Pairing of 13 active neutrons in the orbits above ¹³²Sn: quasi-spin bounds

Above a frozen core, the model keeps four levels (f7/2, p3/2, p1/2, h9/2) at ε = 0, 0.9, 1.4, 1.6 MeV, with room for 4, 2, 1, 5 time-reversed pairs. Of the 13 neutrons, one in h9/2 stays unpaired (seniority 1), and its fixed energy 1.6 is left out. With p_j pairs in level j, and S₊ = Σ S_j₊ creating a pair in any state,
H = 1.8 p₂ + 2.8 p₃ + 3.2 p₄ − G S₊S₋, G = 0.4 MeV.
Bound the lowest energy E in this sector.

Bounds are rounded outwards (lower ones down, upper ones up), and the terms that go into them to the safe side. Gaps come from the printed numbers, unless stated otherwise.

Blocking leaves Ω = 4, 2, 1, 4 places for 6 pairs. The levels are quasi-spins 2, 1, 1/2, 2, with S_j₊S_j₋ = p_j(Ω_j − p_j + 1). The Fermi sea p = (4, 2, 0, 0) gives E ≤ 3.6 − 0.4·(4·1 + 2·1) = 1.2. The total quasi-spin is ≤ 11/2, so its Casimir gives S₊S₋ ≤ 6·6 = 36 and E ≥ 3.6 − 0.4·36 = −10.8. The state φ that attains 36 fills each level to 6/11, and has energy (6/11)·19.2 − 14.4 ≤ −3.92.

Cauchy–Schwarz. With weights w = 0.35, 0.21, 0.15, 0.29 of sum 1, S₊S₋ ≤ Σ S_j₊S_j₋/w_j, so H ≥ Σ f_j(p_j) with convex f_j:
f₁ = −(0.4/0.35) p(5 − p), increments −4.57, −2.29, 0, 2.29
f₂ = 1.8 p − (0.4/0.21) p(3 − p), increments −2.01, 1.80
f₃ = 2.8 p − (0.4/0.15) p(2 − p), increments 0.13
f₄ = 3.2 p − (0.4/0.29) p(5 − p), increments −2.32, 0.44, 3.20, 5.96
The 6 smallest increments end at 0.13 (next: 0.44) and give p = (3, 1, 1, 1), so E ≥ −6.858 − 2.01 + 0.133 − 2.318 ≥ −11.06.

Pair vibrations (RPA). Close the lowest two levels, with six pairs and energy 3.6. Let b = S_j₋/√Ω_j above and S_j₊/√Ω_j below. Then b†b is at most the number of excitations and [b, b†] ≤ 1, so Bogoliubov's sum of squares for true bosons, if stable, still bounds H from below. Give the bosons the coupling 0.081, and bound the other 0.319 of G by the Casimir. The modes solve
4/z + 2/(z − 1.8) + 1/(2.8 − z) + 4/(3.2 − z) = 1/0.081.
At z = 2.225 the left side is at most 1.7978 + 4.7059 + 1.7392 + 4.1026 < 1/0.081, so this chemical potential is stable, and the roots below that are ≤ 0.336 and 2.225. Their shifts from the closed levels give the zero-point energy, so E ≥ 3.6 − (0.336 − 0) − (2.225 − 1.8) − 0.319·36 ≥ −8.65.

Barta. No off-diagonal element of H is positive, so E is at least the least local energy Hψ/ψ of any ψ > 0. With the amplitude Π x_j^p_j on each placement of the 6 pairs, Hψ/ψ = Σ 2ε_j p_j − G[6 + (Σ p_j/x_j)(Σ (Ω_j − p_j) x_j)]. For x = 1, 0.747, 0.56, 0.514, the five lowest of the 25 fillings p and the highest are
(1, 0, 1, 4): 15.6 − 0.4·(6 + 10.568·4.494) ≥ −5.80
(4, 0, 1, 1): 6 − 0.4·(6 + 7.732·3.036) ≥ −5.79
(4, 1, 1, 0): 4.6 − 0.4·(6 + 7.125·2.803) ≥ −5.79
(4, 2, 0, 0): 3.6 − 0.4·(6 + 6.678·2.616) ≥ −5.79
(4, 0, 0, 2): 6.4 − 0.4·(6 + 7.892·3.082) ≥ −5.73
(1, 2, 1, 2): 12.8 − 0.4·(6 + 9.355·4.028) ≥ −4.68
So E ≥ −5.80.

Two-level pieces. Write H as a sum of three pieces, each with one step of the spectrum and a share of G, so that E is at least the sum of their minima. With q pairs above level k, a piece is tridiagonal in q, for two quasi-spins that Perron–Frobenius makes maximal.
k | piece | quasi-spins | q | lowest ≥
1 | 1.8 q − 0.216 S₊S₋ | 2, 7/2 | 2 to 6 | −1.810
2 | 1 q − 0.132 S₊S₋ | 3, 5/2 | 0 to 5 | −2.543
3 | 0.4 q − 0.052 S₊S₋ | 7/2, 2 | 0 to 4 | −1.196
Piece 1 has diagonal (0.144, 0.864, 2.448, 4.896, 8.208) and off-diagonal −0.216·(√60, √96, √90, √48). Shifted by 1.810, its pivots are 1.95, 1.24, 0.650, 0.245, 0.88 > 0.
Piece 2 has diagonal (−0.792, −0.98, −0.64, 0.228, 1.624, 3.548) and off-diagonal −0.132·(√30, √80, √108, √96, √50). Shifted by 2.543, its pivots are 1.75, 1.26, 0.801, 0.421, 0.190, 1.5 > 0.
Piece 3 has diagonal (−0.624, −0.588, −0.344, 0.108, 0.768) and off-diagonal −0.052·(√48, √90, √96, √60). Shifted by 1.196, its pivots are 0.572, 0.381, 0.213, 0.0876, 0.11 > 0.
Summing all three, E ≥ −5.549.

The projected BCS state (S₁₊ + 0.67 S₂₊ + 0.52 S₃₊ + 0.48 S₄₊)⁶|blocked⟩/6! has a squared norm of about 7.06, the t⁶ coefficient of (1 + t)⁴ (1 + 0.4489 t)² (1 + 0.2704 t) (1 + 0.2304 t)⁴. It has ⟨p⟩ ≈ 3.00, 1.11, 0.413, 1.48 and, from unrounded values, Σ 2ε_j⟨p_j⟩ ≤ 7.89517 and ⟨S₊S₋⟩ ≥ 32.85501, so E ≤ 7.89517 − 0.4·32.85501 ≤ −5.2468. Barta's least and greatest local energies Hψ/ψ for a converged ψ > 0 (25 components, 10 ms) give −5.2497 ≤ E ≤ −5.2496, with ⟨p⟩ ≈ 3.00, 1.11, 0.418, 1.47. That upper bound is a gain of 6.4496 MeV on the sea, of which this projected state misses 0.043%.

The column G = 0.4 gives the gap from each lower bound above to −5.2496, as a share of that gain. The other two use their own gains, and retuned, unrounded bounds.
method | G = 0.1 | G = 0.4 | G = 1.6 | time
Casimir | 1065% | 86% | 16% | <1 ms
Cauchy–Schwarz | 250% | 90% | 51% | 40 ms
bosons | 228% | 53% | 11% | 80 ms
Barta | 139% | 8.5% | 0.42% | 20 ms
two-level pieces | 146% | 4.6% | 0.18% | 30 ms